Be³⁺ in a spherical cavity: Temple and Lehmann bounds

In atomic units, H = −½∇² − 4/r acts in the 3D continuum region r < 0.5, with ψ = 0 at r = 0.5. Enclose E, the lowest level with ℓ = 0. Levels are counted within that sector.

Bounds, including intermediate ones, are rounded outwards (lower ones down, upper ones up). Gaps and percentages come from the printed numbers.

If E < ρ ≤ E₂, the second level, then (H − E)(H − ρ) ≥ 0. That gives Temple's E ≥ ⟨H⟩ − variance/(ρ − ⟨H⟩) whenever ⟨H⟩ < ρ. Removing the wall at r = 0.5 lowers every level, to the Coulomb level n = 2, so E₂ ≥ −4²/(2·2²) = −2.000. A share 0.32 of the kinetic energy holds −4/r above its level n = 1, −8/0.32. The other 0.68 sees the empty cavity, whose second level exceeds 78.95, so E₂ ≥ 0.68·78.95 − 8/0.32 ≥ 28.68. The tangent 4/r ≤ (1/8)/r² + 32 turns the empty cavity's Bessel order 1/2 into 0. That function's second positive zero exceeds 5.52, so E₂ ≥ 5.52²/0.5 − 32 ≥ 28.94. Rounding down, take ρ = 28.

Put r = ½x and write the radial function as f(x). On 0 < x < 1,
  Hf = [−2x f″ − 4f′ − 8f]/x.
The measure is x² dx, and f needs f(1) = 0. The first three basis functions are
  f₁ = 1 − x,  Hf₁ = −4/x + 8
  f₂ = x − x²,  Hf₂ = −4/x + 4 + 8x
  f₃ = x² − x³,  Hf₃ = −12 + 16x + 8x²
i, j | ⟨fᵢ, fⱼ⟩ | ⟨fᵢ, Hfⱼ⟩ | ⟨Hfᵢ, Hfⱼ⟩
1, 1 | 1/30 | 0 | 16/3
1, 2 | 1/60 | 1/15 | 8
2, 2 | 1/105 | 2/15 | 64/5
1, 3 | 1/105 | 1/15 | 112/15
2, 3 | 1/168 | 13/105 | 40/3
3, 3 | 1/252 | 13/105 | 1744/105

Alone, f₁ has ⟨H⟩ = 0 ≈ 0.000 and variance 160.0. Subtracting 160.0/28 ≈ 5.714 gives E ≥ −5.72.
The 2×2 secular equation ε² − 56ε − 112 = 0 has roots −1.9332 and 57.934 (rounded up), so E ≤ −1.9332. Lehmann's vector, which maximizes the Temple bound, is near
  f = 5f₁ − 3f₂ = 5 − 8x + 3x²,
  Hf = −8/x + 28 − 24x,
with ⟨H⟩ = −21/11 ≈ −1.9091 and variance 16.72. Subtracting 16.72/29.91 ≈ 0.5590 gives E ≥ −2.469.
The 3×3 secular equation ε³ − 224ε² + 8960ε + 18816 = 0 has roots −1.9991, 55.060 and 170.95 (rounded up), so E ≤ −1.9991. Lehmann's vector is near
  f = 22f₁ − 21f₂ + 7f₃ = 22 − 43x + 28x² − 7x³,
  Hf = −4/x + 8 − 56x + 56x²,
with ⟨H⟩ = −567/284 ≈ −1.9965 and variance 0.4084. Subtracting 0.4084/30.00 ≈ 0.0136 gives E ≥ −2.0101.

More polynomials close the gap, which is given relative to Δ = E₂ − E ≈ 55.2:
functions | Ritz upper | Temple with Ritz's vector | Lehmann lower | gap/Δ | seconds
1 | 0.1 | −5.8 | −5.8 | 0.11 | 0.001
2 | −1.93 | −2.54 | −2.47 | 0.0098 | 0.001
3 | −1.999 | −2.017 | −2.010 | 2.0e-4 | 0.003
4 | −1.99999 | −2.00020 | −2.00011 | 2.2e-6 | 0.003
6 | −1.9999999999 | −2.0000000042 | −2.0000000019 | 3.6e-11 | 0.005

The lower bound that each floor gives, with three functions (the last is min Hψ/ψ for a polynomial with one node):
floor | ρ | Lehmann
free atom | −2 | no bound
shared kinetic energy | 28.68 | −2.0093
inverse-square tangent | 28.94 | −2.0091
local energy | 53.2 | −2.0002
At ρ = 28, raising the lower bound from −2.010 to −2.0000000019 closes 91% of the 3-function gap.

Local-energy bounds on the lowest level at four values of ℓ:
ℓ | lower | upper
0 | −2.001 | −1.999
1 | 25.216 | 25.217
2 | 53.240 | 53.241
3 | 85.473 | 85.474
So E lies below every level of ℓ = 1, 2 and 3.